Hydrogen near a hard wall

Let r₁ and r₂ be the distances from z = −1.5 and z = 1.5 on the axis. An electron is kept to z > 0, with ψ = 0 on the boundary and H = −½∇² − 1/r₂, in atomic units. Enclose E, the lowest level with L_z = 0, in the 3D continuum.

Bounds are rounded outwards (lower ones down, upper ones up), as are the least and greatest ratios before they are added. Gaps come from the printed numbers.

Removing the wall gives E ≥ −1/2. Moving it up to the nucleus instead gives E ≤ −1/8.

With ξ, η = (r₁ ± r₂)/3 and ψ = f(ξ)g(η), 2r₁r₂(H − ε)ψ/ψ = α(ξ) + β(η), where
  αf = (1 − ξ²)f″ − 2ξf′ − (4.5εξ² + 3ξ)f,
  βg = (η² − 1)g″ + 2ηg′ + (4.5εη² − 3η)g.
For positive f and g that vanish at the wall, min α + min β ≥ 0 proves E ≥ ε, and max α + max β ≤ 0 proves E ≤ ε, since (H − ε)ψ/ψ then has one sign (Barta). Write ε = −p²/4.5. Put t = (ξ − 1)/(ξ + 1) in f and η = 1 − t in g, with derivatives in t from now on. The form f = e^(−pξ)(ξ + 1)^σ u(t), with σ = 1.5/p − 1, keeps α bounded. When a quotient's numerator and denominator are expanded in t^j(1 − t)^(n − j), it is a weighted mean of the ratios of their coefficients.

At p = 1.37:
  18769αu = −(18769t − 37538t² + 18769t³)u″ − (18769 − 136830.12t + 15207t²)u′ + (28566.5961 − 169t)u,
  u = 1,
  α = (28566.5961 − 169t)/18769,
  with ratios 28566.5961/18769 ≈ 1.5220, 28397.5961/18769 ≈ 1.5130.
  βg = −(2t − t²)g″ − (2 − 2t)g′ − (4.8769 − 6.7538t + 1.8769t²)g, and a finite β needs g″(1) = 0,
  g = (1 − t)(36 − 25t + 16t² − 4t³ + t⁵) = 36 − 61t + 41t² − 20t³ + 4t⁴ + t⁵ − t⁶,
  β = (−53.5684 + 37.0593t − 36.4438t² + 84.4909t³ − 117.0456t⁴ + 44.6307t⁵ + 6.7538t⁶ − 1.8769t⁷)/(36 − 25t + 16t² − 4t³ + t⁵),
  with ratios −53.5684/36 ≈ −1.4880, −337.9195/227 ≈ −1.4886, −939.0244/622 ≈ −1.5097, −1416.7326/961 ≈ −1.4742, −1277.228/904 ≈ −1.4129, −733.0456/518 ≈ −1.4151, −252/168 ≈ −1.5000, −36/24 ≈ −1.5000.
Since 1.513 − 1.510 > 0, E ≥ −0.4171.

At p = 1.35:
  324αu = −(324t − 648t² + 324t³)u″ − (324 − 2325.6t + 252t²)u′ + (457.29 − 4t)u,
  u = 1,
  α = (457.29 − 4t)/324,
  with ratios 457.29/324 ≈ 1.4114, 453.29/324 ≈ 1.3990.
  βg = −(2t − t²)g″ − (2 − 2t)g′ − (4.8225 − 6.645t + 1.8225t²)g,
  g = (1 − t)(39 − 27t + 17t² − 4t³ + t⁵) = 39 − 66t + 44t² − 21t³ + 4t⁴ + t⁵ − t⁶,
  β = (−56.0775 + 37.3625t − 42.475t² + 91.4625t³ − 117.5625t⁴ + 44.4675t⁵ + 6.645t⁶ − 1.8225t⁷)/(39 − 27t + 17t² − 4t³ + t⁵),
  with ratios −56.0775/39 ≈ −1.4379, −355.18/246 ≈ −1.4438, −995.9275/674 ≈ −1.4776, −1523.1875/1041 ≈ −1.4632, −1391.925/979 ≈ −1.4218, −801.385/561 ≈ −1.4285, −272/182 ≈ −1.4945, −38/26 ≈ −1.4615.
Since 1.412 − 1.421 < 0, E ≤ −0.4050.

Polynomials fitted to flatten α and β do better, and are checked exactly. Numerical solutions guide the fits and each ε. The ranges are taken at ε ≈ E, and gaps are relative to the free level's binding 1/2. Degree 2 was dropped as too coarse.
degree | range of α | range of β | lower | upper | relative gap | seconds
3 | 2.1e-6 | 0.47 | −0.445 | −0.361 | 0.17 | 0.2
4 | 2.2e-7 | 0.28 | −0.438 | −0.388 | 0.10 | 0.2
6 | 3.9e-9 | 0.0097 | −0.4119 | −0.4102 | 0.0034 | 0.1
8 | 1.1e-10 | 3.7e-4 | −0.411139 | −0.411078 | 1.2e-4 | 0.2
11 | 7.9e-13 | 2.6e-6 | −0.41110914 | −0.41110872 | 8.4e-7 | 0.2
α and β approach the separation constants 1.466 and −1.466 (uncertified).

Varying the nucleus's z:
nucleus's z | lower | upper
1.05 | −0.32169 | −0.32168
1.35 | −0.38699 | −0.38698
1.5 | −0.41111 | −0.41110
2.1 | −0.46686 | −0.46685